How a potential on N5 polarizes the rest of 1,2,5-thiadiazole

1,2,5-Thiadiazole, C₂H₂N₂S, is the planar ring S–N–CH–CH–N, numbered 1 to 5 in that order. The ring atoms lie on a circle in the yz plane, with z pointing from its centre to S1 and numbers increasing from +z towards +y, and outside bonds are radial. Its bonds, and their symmetric copies, are S1–N2 = 1.66, N2–C3 = 1.31, C3–C4 = 1.44 and C–H = 1.09 Å. Ĥ is the Coulomb Hamiltonian of 6 π electrons (38 more are frozen) in 5 orbitals: π₁² π₂² π₃² of Hartree–Fock (RHF) in cc-pVDZ, and the 2 virtual π combinations closest to the STO-3G space. Its rounded integrals define a finite-basis problem, not the continuum one. Energies are in Eh, with totals counted from E(RHF) = −583.302 Eh. The Fock levels are π₁ −0.596 (26% on S1), π₂ −0.428 (38% each on N2 and N5), π₃ −0.369 (59% on S1), π₄ 0.160 (29% each on N2 and N5) and π₅ 0.312 (38% each on C3 and C4). Percentages are uncertified weights of orbitals on atoms and, below, of vectors in excitations i → a of the RHF determinant (only the largest are listed).

ψ is the lowest of 28 ¹A₁ states (in C₂v), with energy E₀. Let O_b be the number of π electrons on atom b, in Löwdin-orthogonalized projections of the valence STO-3G functions. Adding −εO_a to Ĥ, where a is N5, changes ⟨O_b⟩ by εR_b to first order. Bound R_b, first when b is N2. Bounds are rounded outwards. Widths are taken from the printed bounds; other table entries, intermediate steps and diagnostics use unrounded values.

As an exception, the self-response's ratio to the uncoupled one comes from the printed numbers. Its range is rounded outwards.

R_b = 2⟨f|K⁻¹|g⟩, where K = Ĥ − E₀, and f and g are the parts of O_aψ and O_bψ orthogonal to ψ. An untimed diagonalization, then verified, supplies ψ and the gap in K ⪰ Δ for each symmetry in which f has a part:
symmetry | states | lowest state | Δ | f consists of | ‖f‖ | ‖g‖ | ⟨f, g⟩
¹A₁ | 27 | 67% π₃ → π₄ | 0.283 | 55% π₁ → π₄ and 40% π₂ → π₅ | 0.3932 | 0.3932 | 0.1546
¹B₂ | 22 | 62% π₂ → π₄ | 0.409 | 76% π₂ → π₄ and 20% π₁ → π₅ | 0.422 | 0.422 | −0.1781

For any x and y, with residuals r = f − Kx and s = g − Ky, J = ⟨f, y⟩ + ⟨x, s⟩ is off by ⟨r|K⁻¹|s⟩. As ‖2K⁻¹ − 1/Δ‖ ≤ 1/Δ, R_b lies in 2J + (⟨r, s⟩ ± ‖r‖‖s‖)/Δ, summed over symmetries (Barnsley–Robinson). With x = y = 0 this is (0.1546 ± 0.3932×0.3932)/0.283 + (−0.1781 ± 0.4220×0.4220)/0.409 ≈ [−0.88, 1.10]. Taking x = f/ω, with f's mean excitation energy ω = 0.538 and 0.482, and y likewise, gives −0.1647 + (0.003277 ± 0.05724×0.05724)/0.283 + (−0.008085 ± 0.08992×0.08992)/0.409 ≈ [−0.205, −0.141]. Later rows make J stationary in larger spaces: the span of O_cψ over all atoms c, or excitations of the determinant. Widths are relative to the uncertified R_b = −0.179.
x and y | dimension | ms | 2J | centre shift | ± | R_b | relative width | R_a
x = y = 0 | 0 | 2 | 0 | 0.111 | 0.982 | [−0.88, 1.10] | 1110% | [0.00, 1.97]
x ∝ f, y ∝ g | 2 | 2 | −0.1647 | −0.0082 | 0.0313 | [−0.205, −0.141] | 36% | [1.314, 1.377]
span of all O_cψ | 4 | 3 | −0.1648 | −0.0058 | 0.0251 | [−0.196, −0.145] | 28% | [1.324, 1.375]
singles | 6 | 3 | −0.186 | 0.061 | 0.265 | [−0.39, 0.15] | 302% | [1.18, 1.72]
up to doubles | 27 | 2 | −0.185 | 0.043 | 0.163 | [−0.31, 0.03] | 190% | [1.27, 1.60]
up to triples | 43 | 2 | −0.179 | 0.0014 | 0.0072 | [−0.185, −0.170] | 8.4% | [1.349, 1.365]

2J is no bound off the diagonal: it is too high in the row 'x ∝ f, y ∝ g' and too low in 'singles'. Pooling the symmetries, with one gap and total norms, would make the doubles' interval 1.2 times as wide. The 4 vectors made from the correlated ψ give an interval 6.7 times narrower than the 27 excitations of the determinant.

For all atoms, beside the uncertified sum over uncoupled RHF orbitals:
b | bonds from N5 | ⟨f, g⟩ | uncoupled | x ∝ f, y ∝ g | span of all O_cψ | up to triples | first of all the trial spaces to fix the sign
N5 | 0 | 0.3327 | 1.432 | [1.314, 1.377] | [1.324, 1.375] | [1.349, 1.365] | x ∝ f, y ∝ g
S1 | 1 | −0.0851 | −0.212 | [−0.427, −0.368] | [−0.427, −0.376] | [−0.418, −0.395] | x ∝ f, y ∝ g
C4 | 1 | −0.2286 | −0.953 | [−0.879, −0.808] | [−0.867, −0.808] | [−0.8486, −0.8392] | x ∝ f, y ∝ g
N2 | 2 | −0.0235 | −0.285 | [−0.205, −0.141] | [−0.196, −0.145] | [−0.185, −0.170] | x ∝ f, y ∝ g
C3 | 2 | 0.0045 | 0.018 | [0.021, 0.092] | [0.030, 0.090] | [0.0660, 0.0754] | x ∝ f, y ∝ g

Alternation of the sign with the number of bonds provably fails at N2. By the best bounds on R_a, the self-response is 0.94 to 0.96 times the uncoupled one.